An organic radical with 7 nuclei, in a field

An electron spin 1/2 has H = 100 Sᶻ + Σ A S·I (model values, MHz) with 1 × ³¹P (I = 1/2, A = 20) and 6 × ²H (I = 1, A = 15). Bound the lowest energy E at M = Sᶻ + Σ Iᶻ = −5, 0 and 2.

Bounds are rounded outwards (lower ones down, upper ones up), and the pieces' minima and the coefficients in Hψ/ψ are rounded down. Gains and percentages come from the printed bounds.

A star of bonds has no sign problem, so by Perron–Frobenius each group's total spin K is maximal in the lowest state, K = (1/2, 6). Give each a piece A S·K + βSᶻ − μm, with m = Sᶻ + Kᶻ. These sum to H − μM if Σβ = 100 + μ, and then E ≥ μM + the sum of their minima. Their lower Breit–Rabi levels are −A/4 − μm − ½√(A²(K+½)² + 2Aβm + β²), or AK/2 ± β/2 − μm in the stretched states m = ±(K+½). With μ = 0, β = (51, 49) gives E ≥ −32.391 − 74.447 = −106.838 at every M.

Barta's bound is E ≥ min Hψ/ψ for any ψ > 0, with the off-diagonal elements made negative. View a group as 2K qubits with n up, and take ψ = Π zⁿ. To the diagonal energy, flip-flops add −Σ|A|z(2K − n)/2 with the electron up, and −Σ|A|n/(2z) with it down.

M = −5. The basis state Sᶻ = −1/2, Kᶻ = (1/2, −5) gives E ≤ −(100 + 20×1/2 − 15×5)/2 = −17.5. With μ = −10.4 the minima are:
  A = 20, β = 3, at m = 0: −5 − ½√(20² + 3²) ≥ −15.112
  A = 15, β = 86.6, at m = −11/2: −3.75 − 57.2 − ½√(97.5² − 14289 + 86.6²) ≥ −87.012
So E ≥ −15.112 − 87.012 + 52 = −50.124. With z = (0.8395, 0.5204), Hψ/ψ is at least:
  electron up, Σn = 1: −55.231 + 18.395n₁ + 11.403n₂, least at (0, 1): −43.828
  electron down, Σn = 2: 0 − 21.912n₁ − 21.912n₂, least at (1, 1): −43.824
So E ≥ −43.828 by Barta. Diagonalizing 4 states certifies [−43.467, −43.466], with ⟨Kᶻ⟩ ≈ (−0.28, −4.57).

M = 0. The basis state Sᶻ = −1/2, Kᶻ = (1/2, 0) gives E ≤ −(100 + 20×1/2)/2 = −55. With μ = −5 the minima are:
  A = 20, β = 15, at m = 0: −5 − ½√(20² + 15²) ≥ −17.500
  A = 15, β = 80, at m = −1/2: −3.75 − 2.5 − ½√(97.5² − 1200 + 80²) ≥ −66.885
So E ≥ −17.500 − 66.885 = −84.385. With z = (2.26, 2.26), Hψ/ψ is at least:
  electron up, Σn = 6: −226 + 32.6n₁ + 24.45n₂, least at (0, 6): −79.3
  electron down, Σn = 7: 0 − 14.425n₁ − 10.819n₂, least at (1, 6): −79.339
So E ≥ −79.339 by Barta. Diagonalizing 4 states certifies [−77.4838, −77.4837], with ⟨Kᶻ⟩ ≈ (0.15, 0.19).

M = 2. The basis state Sᶻ = −1/2, Kᶻ = (1/2, 2) gives E ≤ −(100 + 20×1/2 + 15×2)/2 = −70. With μ = −4 the minima are:
  A = 20, β = 22, at m = 0: −5 − ½√(20² + 22²) ≥ −19.867
  A = 15, β = 74, at m = 3/2: −3.75 + 6 − ½√(97.5² + 3330 + 74²) ≥ −65.412
So E ≥ −19.867 − 65.412 − 8 = −93.279. With z = (2.833, 4.006), Hψ/ψ is at least:
  electron up, Σn = 8: −388.87 + 38.33n₁ + 37.545n₂, least at (0, 8): −88.51
  electron down, Σn = 9: 0 − 13.53n₁ − 9.373n₂, least at (1, 8): −88.514
So E ≥ −88.514 by Barta. Diagonalizing 4 states certifies [−87.2580, −87.2579], with ⟨Kᶻ⟩ ≈ (0.28, 2.11).

Each bound's distance from the upper end of E's enclosure, relative to that end's gain below the basis state. The last two bounds optimize a log ψ that is quadratic in the n's:
M | gain | pieces | Barta | quadratic, lower | quadratic, upper
−5 | 25.966 | 26% | 1.4% | −43.467 (<0.01%) | −43.466 (<0.01%)
0 | 22.4837 | 31% | 8.3% | −77.4838 (<0.01%) | −77.4837 (<0.01%)
2 | 17.2579 | 35% | 7.3% | −87.2580 (<0.01%) | −87.2579 (<0.01%)